Bounds on Li₂H₂⁶⁺ (line, R = 2 bohr) carried over from other molecules

Two electrons move in the continuum around fixed nuclei: Li(1), H(1), Li(2) and H(2) lie on a line in that order, with spacing R, where R = 2. In atomic units Ĥ = h₁ + h₂ + 1/r₁₂, with h = −∇²/2 − 3/r_Li(1) − 1/r_H(1) − 3/r_Li(2) − 1/r_H(2). Energies omit the nuclear repulsion, 3·3/2 + 1/4 + 9/4 + 3/6 = 7.5. The point group is C∞v, of whose rotations about the z axis only multiples of 45° are used to sort the states. How well do certified results for other charges and sizes bound the energy E of its lowest singlet and triplet, with no new integral?

Bounds are rounded outwards (lower ones down, upper ones up), with L/κ and its weighted sum rounded down and the cost of missing charge up. Percentages come from the printed numbers.

Let another molecule have the certified lower bound L, and fit on some of these centres when enlarged κ times. Scaling gives κT − ΣZ/r + 1/r₁₂ ≥ L/κ with its charges Z, where T is the kinetic energy. From a library of solved molecules of comparable charge and size, a linear program picks some, with weights w that use no more repulsion than Ĥ has (Σw ≤ 1), and leave a share t = 1 − Σwκ ≥ 0 of T. If charges totalling z are missing once w is rounded down, they and tT are bounded like a hydrogenic atom, which costs z²/t for singlets and 5z²/(8t) for triplets. Then E is at least Σ wL/κ less that cost. Each row names a molecule, its charges and the centres that it is put on, and κ is the first two centres' distance here over that in the molecule (rounded up if irrational).

singlets of diatomics | L | κ | Z at Li(1) | Z at H(1) | Z at Li(2) | Z at H(2) | L/κ | w
BH⁴⁺ (5, 1) on Li(1), H(1) | −22.698 | 2/3 = 2/3 | 5 | 1 | 0 | 0 | −34.047 | 0.187
BLi⁶⁺ (5, 3) on Li(1), H(1) | −24.434 | 2/2.5 = 0.8 | 5 | 3 | 0 | 0 | −30.543 | 0.181
BLi⁶⁺ (5, 3) on Li(2), H(1) | −24.434 | 2/2.5 = 0.8 | 0 | 3 | 5 | 0 | −30.543 | 0.079
BLi⁶⁺ (5, 3) on Li(2), H(2) | −24.434 | 2/2.5 = 0.8 | 0 | 0 | 5 | 3 | −30.543 | 0.333
B₂⁸⁺ (5, 5) on Li(1), Li(2) | −29.508 | 4/2 = 2 | 5 | 0 | 5 | 0 | −14.754 | 0.187
NH⁶⁺ (7, 1) on Li(1), H(1) | −45.582 | 2/2.5 = 0.8 | 7 | 1 | 0 | 0 | −56.978 | 0.031
weighted sum |  | 1871/1875 | 2.992 | 0.998 | 2.995 | 0.999 | −29.0042 | 0.998

With z = 0.008 + 0.002 + 0.005 + 0.001 and t = 4/1875, E ≥ −29.0042 − 0.1200 = −29.1242.

singlets of up to three centres | L | κ | Z at Li(1) | Z at H(1) | Z at Li(2) | Z at H(2) | L/κ | w
Li₂H⁵⁺ (3, 1, 3) on Li(1), H(1), Li(2) | −11.260 | 2/2 = 1 | 3 | 1 | 3 | 0 | −11.260 | 0.495
Be₂H⁷⁺ (4, 1, 4) on Li(1), H(1), Li(2) | −19.679 | 2/1.5 = 4/3 | 4 | 1 | 4 | 0 | −14.760 | 0.118
BLi⁶⁺ (5, 3) on Li(1), H(1) | −24.434 | 2/2.5 = 0.8 | 5 | 3 | 0 | 0 | −30.543 | 0.103
BLi⁶⁺ (5, 3) on Li(2), H(2) | −24.434 | 2/2.5 = 0.8 | 0 | 0 | 5 | 3 | −30.543 | 0.019
B₂⁸⁺ (5, 5) on Li(2), H(2) | −29.508 | 2/2 = 1 | 0 | 0 | 5 | 5 | −29.508 | 0.188
NH⁶⁺ (7, 1) on Li(1), H(1) | −45.582 | 2/2.5 = 0.8 | 7 | 1 | 0 | 0 | −56.978 | 0.074
weighted sum |  | 14957/15000 | 2.99 | 0.996 | 2.992 | 0.997 | −20.8056 | 0.997

With z = 0.01 + 0.004 + 0.008 + 0.003 and t = 43/15000, E ≥ −20.8056 − 0.2181 = −21.0237.

singlets of up to four centres | L | κ | Z at Li(1) | Z at H(1) | Z at Li(2) | Z at H(2) | L/κ | w
Be₂H⁷⁺ (4, 1, 4) on Li(1), H(1), Li(2) | −19.679 | 2/1.5 = 4/3 | 4 | 1 | 4 | 0 | −14.760 | 0.299
Be₃¹⁰⁺ (4, 4, 4) on Li(1), H(1), Li(2) | −27.140 | 2/1.25 = 1.6 | 4 | 4 | 4 | 0 | −16.963 | 0.027
LiHeH₂⁵⁺ (2, 1, 3, 1) on Li(1), H(1), Li(2), H(2) | −9.683 | 2/2.5 = 0.8 | 2 | 1 | 3 | 1 | −12.104 | 0.081
LiHeH₂⁵⁺ (3, 1, 2, 1) on Li(1), H(1), Li(2), H(2) | −9.155 | 2/2.5 = 0.8 | 3 | 1 | 2 | 1 | −11.444 | 0.51
B₂⁸⁺ (5, 5) on Li(2), H(2) | −29.508 | 2/2 = 1 | 0 | 0 | 5 | 5 | −29.508 | 0.081
weighted sum |  | 2987/3000 | 2.996 | 0.998 | 2.972 | 0.996 | −14.0783 | 0.998

With z = 0.004 + 0.002 + 0.028 + 0.004 and t = 13/3000, E ≥ −14.0783 − 0.3333 = −14.4116. From above, the library's best singlet trial function for this shape, that of He₂H₂⁴⁺ (2, 1, 2, 1) on Li(1), H(1), Li(2), H(2), with κ = 0.8, has T ≤ 3.955, 1/r₁₂ ≤ 0.205 and Σ1/r ≥ 2.177 at Li(1), 0.823 at H(1), 2.195 at Li(2) and 0.535 at H(2), so E ≤ 3.955/0.8² + (0.205 − 3·2.177 − 0.823 − 3·2.195 − 0.535)/0.8 ≤ −11.656.

triplets of diatomics | L | κ | Z at Li(1) | Z at H(1) | Z at Li(2) | Z at H(2) | L/κ | w
BH⁴⁺ (5, 1) on Li(1), H(1) | −15.453 | 2/3 = 2/3 | 5 | 1 | 0 | 0 | −23.180 | 0.187
BLi⁶⁺ (5, 3) on Li(1), H(1) | −19.815 | 2/2.5 = 0.8 | 5 | 3 | 0 | 0 | −24.769 | 0.181
BLi⁶⁺ (5, 3) on Li(2), H(1) | −19.815 | 2/2.5 = 0.8 | 0 | 3 | 5 | 0 | −24.769 | 0.079
BLi⁶⁺ (5, 3) on Li(2), H(2) | −19.815 | 2/2.5 = 0.8 | 0 | 0 | 5 | 3 | −24.769 | 0.333
B₂⁸⁺ (5, 5) on Li(1), Li(2) | −29.508 | 4/2 = 2 | 5 | 0 | 5 | 0 | −14.754 | 0.187
NH⁶⁺ (7, 1) on Li(1), H(1) | −30.191 | 2/2.5 = 0.8 | 7 | 1 | 0 | 0 | −37.739 | 0.031
weighted sum |  | 1871/1875 | 2.992 | 0.998 | 2.995 | 0.999 | −22.9516 | 0.998

With z = 0.008 + 0.002 + 0.005 + 0.001 and t = 4/1875, E ≥ −22.9516 − 0.0750 = −23.0266.

triplets of up to three centres | L | κ | Z at Li(1) | Z at H(1) | Z at Li(2) | Z at H(2) | L/κ | w
BeHeH⁵⁺ (4, 1, 2) on Li(1), H(1), Li(2) | −12.305 | 2/2 = 1 | 4 | 1 | 2 | 0 | −12.305 | 0.365
Be₃¹⁰⁺ (4, 4, 4) on Li(1), H(1), Li(2) | −26.610 | 2/1.25 = 1.6 | 4 | 4 | 4 | 0 | −16.632 | 0.037
BLiH⁷⁺ (5, 1, 3) on Li(1), H(1), Li(2) | −20.699 | 2/1.5 = 4/3 | 5 | 1 | 3 | 0 | −15.525 | 0.174
BLi⁶⁺ (5, 3) on Li(1), H(1) | −19.815 | 2/2.5 = 0.8 | 5 | 3 | 0 | 0 | −24.769 | 0.103
BLi⁶⁺ (5, 3) on Li(2), H(2) | −19.815 | 2/2.5 = 0.8 | 0 | 0 | 5 | 3 | −24.769 | 0.298
B₂⁸⁺ (5, 5) on Li(2), H(2) | −29.508 | 2/2 = 1 | 0 | 0 | 5 | 5 | −29.508 | 0.02
weighted sum |  | 0.997 | 2.993 | 0.996 | 2.99 | 0.994 | −18.3306 | 0.997

With z = 0.007 + 0.004 + 0.01 + 0.006 and t = 0.003, E ≥ −18.3306 − 0.1519 = −18.4825.

triplets of up to four centres | L | κ | Z at Li(1) | Z at H(1) | Z at Li(2) | Z at H(2) | L/κ | w
Be₂H⁷⁺ (4, 1, 4) on Li(1), H(1), Li(2) | −19.679 | 2/1.5 = 4/3 | 4 | 1 | 4 | 0 | −14.760 | 0.203
LiHeH₂⁵⁺ (2, 1, 3, 1) on Li(1), H(1), Li(2), H(2) | −8.648 | 2/2.5 = 0.8 | 2 | 1 | 3 | 1 | −10.810 | 0.203
LiHeH₂⁵⁺ (3, 1, 2, 1) on Li(1), H(1), Li(2), H(2) | −8.639 | 2/2.5 = 0.8 | 3 | 1 | 2 | 1 | −10.799 | 0.39
LiHe₂H⁶⁺ (3, 1, 2, 2) on Li(1), H(1), Li(2), H(2) | −9.888 | 2/2 = 1 | 3 | 1 | 2 | 2 | −9.888 | 0.203
weighted sum |  | 14221/15000 | 2.997 | 0.999 | 2.607 | 0.999 | −11.4096 | 0.999

With z = 0.003 + 0.001 + 0.393 + 0.001 and t = 779/15000, E ≥ −11.4096 − 1.9064 = −13.3160. From above, the library's best triplet trial function for this shape, that of He₂H₂⁴⁺ (2, 1, 2, 1) on Li(1), H(1), Li(2), H(2), with κ = 0.8, has T ≤ 3.956, 1/r₁₂ ≤ 0.205 and Σ1/r ≥ 2.177 at Li(1), 0.822 at H(1), 2.195 at Li(2) and 0.535 at H(2), so E ≤ 3.956/0.8² + (0.205 − 3·2.177 − 0.822 − 3·2.195 − 0.535)/0.8 ≤ −11.653.

Solving this system directly shows the losses. In brackets is each bound's distance from the direct upper bound, relative to the ionization energy (the ion's ground energy, from a separate trial function, less this level's upper bound: −6.252 + 11.923 = 5.671 for ¹Σ⁺, −6.252 + 11.923 = 5.671 for ³Σ⁺):

spin | direct enclosure | direct, without electron repulsion | carried lower bounds | carried upper bound
singlet | [−11.9232613, −11.9232403] | −12.520 (11%) | −29.1242 (303%), −21.0237 (160%), −14.4116 (44%) | −11.656 (4.7%)
triplet | [−11.92324271, −11.92323563] | −12.189 (4.7%) | −23.0266 (196%), −18.4825 (116%), −13.3160 (25%) | −11.653 (4.8%)